The hyperfine ground state of a manganese ion with 25 nuclei

A spin 5/2, S₁, has H = Σ A S₁·I (model values, MHz) with 1 × ⁵⁵Mn (I = 5/2, A = 40), 2 × ¹H (I = 1/2, A = 24), 4 × ¹⁹F (I = 1/2, A = 10), 6 × ³⁵Cl (I = 3/2, A = 2) and 12 × ¹⁹F (I = 1/2, A = −1). Bound the lowest energy E₀.

Bounds are rounded outwards (lower ones down, upper ones up), term by term in the sums for δ. Errors come from the printed bounds.

E₀ is at least the sum of the minima of H's parts, and for spins a ≤ b a dot product lies between −a(b+1) and ab. Nucleus by nucleus, E₀ ≥ −40×(5/2)×(5/2 + 1) − 2×24×(1/2)×(5/2 + 1) − 4×10×(1/2)×(5/2 + 1) − 6×2×(3/2)×(5/2 + 1) − 12×1×(5/2)×(1/2) = −582.

Call the groups' total spins S₂ to S₆. A star of bonds has no sign problem, so by Perron–Frobenius the ground state has each at its largest size, K = 5/2 for S₂, 2×1/2 = 1 for S₃, 4×1/2 = 2 for S₄, 6×3/2 = 9 for S₅ and 12×1/2 = 6 for S₆. Lieb–Mattis gives its total spin, S = |5/2 + 1 + 2 + 9 − 6 − 5/2| = 6. The collinear state gives E₀ ≤ −(5/2)×(40×5/2 + 24×1 + 10×2 + 2×9 + 1×6) = −420, and group by group E₀ ≥ −40×(5/2)×(5/2 + 1) − 24×1×(5/2 + 1) − 10×2×(5/2 + 1) − 2×(5/2)×(9 + 1) − 1×(5/2)×6 = −569.

Slice the couplings into nested layers, each with one coupling to a sum of spins S(…):
  16 S₁·S₂ ≥ −16×(5/2)×(5/2 + 1) = −140
  14 S₁·S(2,3) ≥ −14×(5/2)×(7/2 + 1) = −157.5
  8 S₁·S(2,3,4) ≥ −8×(5/2)×(11/2 + 1) = −130
  2 S₁·S(2,3,4,5) ≥ −2×(5/2)×(29/2 + 1) = −77.5
  −S₁·S₆ ≥ −1×(5/2)×6 = −15
So E₀ ≥ −520.

The negative couplings give at least −15, and the positive ones can be treated better. Split S₁ into 5 spins 1/2, and minimize each alone. For spin 1/2 and A > 0 the ground state has every group up and the central spin down, mixed with single flip-flops. Its energy is −ΣAK/2 − δ, where the secular equation reads δ = Σ A²K/(2ΣAK + 2δ − A). Here 2ΣAK = 324 and A²K = 40²×5/2 = 4000, 24²×1 = 576, 10²×2 = 200, 2²×9 = 36. The right side falls with δ, so upper and lower bounds alternate, starting from half the largest A:
  δ ≤ 20 gives δ ≥ 4000/324 + 576/340 + 200/354 + 36/362 ≥ 12.34 + 1.69 + 0.56 + 0.09 = 14.68
  δ ≥ 14.68 gives δ ≤ 4000/313.36 + 576/329.36 + 200/343.36 + 36/351.36 ≤ 12.77 + 1.75 + 0.59 + 0.11 = 15.22
  δ ≤ 15.22 gives δ ≥ 4000/314.44 + 576/330.44 + 200/344.44 + 36/352.44 ≥ 12.721 + 1.743 + 0.58 + 0.102 = 15.146
  δ ≥ 15.146 gives δ ≤ 4000/314.292 + 576/330.292 + 200/344.292 + 36/352.292 ≤ 12.728 + 1.744 + 0.581 + 0.103 = 15.156
So E₀ ≥ −15 − 5×(324/4 + 15.156) = −495.78.

From above, couple spins of sizes a and b to c (a ⊗ b → c), step by step. In a coupled state Sᵢ acts as gᵢS(X) (projection theorem), with g = 1 at first. Joining X to Y adds the energy G times the product S(X)·S(Y), where G = Σ A gᵢgⱼ over the bonds between them:
  Align S(2,3,4) to 11/2: g = 2/11 for spin 1, 4/11 for spin 2 and 5/11 for spin 5/2.
  S₁ with S(2,3,4), 5/2 ⊗ 11/2 → 3: product (12 − 8.75 − 35.75)/2 = −16.25, G = 40×(5/11) + 24×(2/11) + 10×(4/11) = 288/11, energy −4680/11; g scales by (8.75 − 16.25)/12 = −5/8 and 13/8.
  S(1,2,3,4) with S₅, 3 ⊗ 9 → 12: product (156 − 12 − 90)/2 = 27, G = 2×(−5/8) = −1.25, energy −33.75; g scales by (12 + 27)/156 = 1/4 and 3/4.
  S(1…5) with S₆, 12 ⊗ 6 → 6: product (42 − 156 − 42)/2 = −78, G = −1×(−5/32) = 5/32, energy −12.1875.
So E₀ ≤ −4680/11 − 33.75 − 12.1875 < −471.39, with S = 6.

Diagonalizing 5280 states certifies −486.08 ≤ E₀ ≤ −486.07 MHz. Measured from the upper end, and relative to the 66.07 that it gains below the collinear state, the errors are 145% for nuclei, 126% for groups, 51% for layers, 15% for δ and 22% for the coupled state. At total Sᶻ = 6, ⟨Sᶻ⟩ ≈ −1.843 for S₁, 1.948 for S₂, 0.839 for S₃, 1.788 for S₄, 8.402 for S₅ and −5.133 for S₆, which add up to it apart from rounding.